Envelope bounds from Coulomb and oscillator tangents

(a) A particle in four dimensions has H = −∇² + V with V = 2 ln(r² + 2) − 2/(r + 2) (ħ²/2m = 1). E(n, ℓ) is the level with n radial nodes and angular momentum ℓ. Enclose E(0, 2), E(0, 8) and E(1, 0).
(b) As in (a), with V = 2 ln(r² + 4) − 2/(r + 4).

Bounds are rounded outwards (lower ones down, upper ones up). Percentage gaps come from the rounded numbers as printed.

(a) Here V′ = 4r/(r² + 2) + 2/(r + 2)², and
  (r²V′)′ = 4r²(r² + 6)/(r² + 2)² + 8r/(r + 2)³ ≥ 0
  (V′/r)′ = −8r/(r² + 2)² − 2(3r + 2)/(r²(r + 2)³) ≤ 0
So V is convex in −1/r and concave in r². It lies above each tangent A − Z/r, with levels A − Z²/(2n + 2ℓ + 3)², and below each tangent B + ω²r², with levels B + ω(4n + 2ℓ + 4).

E(0, 2). The best Coulomb contact solves r³V′ = 49/2, near r = 2.69. At r = 8/3, Z = r²V′ = 54112/6027 and A = V + rV′ = 5903/2009 + 2 ln(82/9), so E ≥ 5903/2009 + 2 ln(82/9) − (54112/42189)² > 5.71. For the oscillator r³V′ = 32 near 3.02. At r = 3, ω² = V′/(2r) = 161/825 and B = V − rV′/2 = 2 ln 11 − 593/275, so E ≤ 2 ln 11 − 593/275 + 8√(161/825) < 6.18.

E(0, 8). The best Coulomb contact solves r³V′ = 361/2, near r = 6.71. At r = 13/2, Z = r²V′ = 1329692/51153 and A = V + rV′ = 192532/51153 + 2 ln(177/4), so E ≥ 192532/51153 + 2 ln(177/4) − (1329692/971907)² > 9.47. For the oscillator r³V′ = 200 near 7.06. At r = 7, ω² = V′/(2r) = 395/9639 and B = V − rV′/2 = 2 ln 51 − 3071/1377, so E ≤ 2 ln 51 − 3071/1377 + 20√(395/9639) < 9.69.

E(1, 0). The best Coulomb contact solves r³V′ = 25/2, near r = 2.05. At r = 2, Z = r²V′ = 35/6 and A = V + rV′ = 29/12 + 2 ln 6, so E ≥ 29/12 + 2 ln 6 − (7/6)² = 19/18 + 2 ln 6 > 4.63. For the oscillator r³V′ = 32 near 3.02. At r = 3, ω² = V′/(2r) = 161/825 and B = V − rV′/2 = 2 ln 11 − 593/275, so E ≤ 2 ln 11 − 593/275 + 8√(161/825) < 6.18.

The bounds, and their gap as a share of the state's kinetic energy, are
level | lower | upper | numerical (uncertified) | kinetic energy (uncertified) | gap
E(0, 2) | 5.71 | 6.18 | 5.972 | 1.69 | 28%
E(0, 8) | 9.47 | 9.69 | 9.568 | 2.00 | 11%
E(1, 0) | 4.63 | 6.18 | 5.693 | 1.57 | 99%

(b) Here V′ = 4r/(r² + 4) + 2/(r + 4)², and
  (r²V′)′ = 4r²(r² + 12)/(r² + 4)² + 16r/(r + 4)³ ≥ 0
  (V′/r)′ = −8r/(r² + 4)² − 2(3r + 4)/(r²(r + 4)³) ≤ 0
So V is convex in −1/r and concave in r².

E(0, 2). The best Coulomb contact solves r³V′ = 49/2, near r = 2.93. At r = 3, Z = r²V′ = 5526/637 and A = V + rV′ = 1660/637 + 2 ln 13, so E ≥ 1660/637 + 2 ln 13 − (5526/4459)² > 6.200. For the oscillator r³V′ = 32 near 3.25. At r = 7/2, ω² = V′/(2r) = 2624/20475 and B = V − rV′/2 = 2 ln(65/4) − 5372/2925, so E ≤ 2 ln(65/4) − 5372/2925 + 8√(2624/20475) < 6.604.

E(0, 8). The best Coulomb contact solves r³V′ = 361/2, near r = 6.89. At r = 7, Z = r²V′ = 171206/6413 and A = V + rV′ = 23292/6413 + 2 ln 53, so E ≥ 23292/6413 + 2 ln 53 − (171206/121847)² > 9.598. For the oscillator r³V′ = 200 near 7.23. At r = 7, ω² = V′/(2r) = 1747/44891 and B = V − rV′/2 = 2 ln 53 − 13395/6413, so E ≤ 2 ln 53 − 13395/6413 + 20√(1747/44891) < 9.798.

E(1, 0). The best Coulomb contact solves r³V′ = 25/2, near r = 2.29. At r = 5/2, Z = r²V′ = 44300/6929 and A = V + rV′ = 15588/6929 + 2 ln(41/4), so E ≥ 15588/6929 + 2 ln(41/4) − (8860/6929)² > 5.269. For the oscillator r³V′ = 32 near 3.25. At r = 3, ω² = V′/(2r) = 307/1911 and B = V − rV′/2 = 2 ln 13 − 1103/637, so E ≤ 2 ln 13 − 1103/637 + 8√(307/1911) < 6.605.

The bounds, and their gap as a share of the state's kinetic energy, are
level | lower | upper | numerical (uncertified) | kinetic energy (uncertified) | gap
E(0, 2) | 6.200 | 6.604 | 6.4489 | 1.45 | 28%
E(0, 8) | 9.598 | 9.798 | 9.6922 | 1.90 | 11%
E(1, 0) | 5.269 | 6.605 | 6.2620 | 1.34 | 99.7%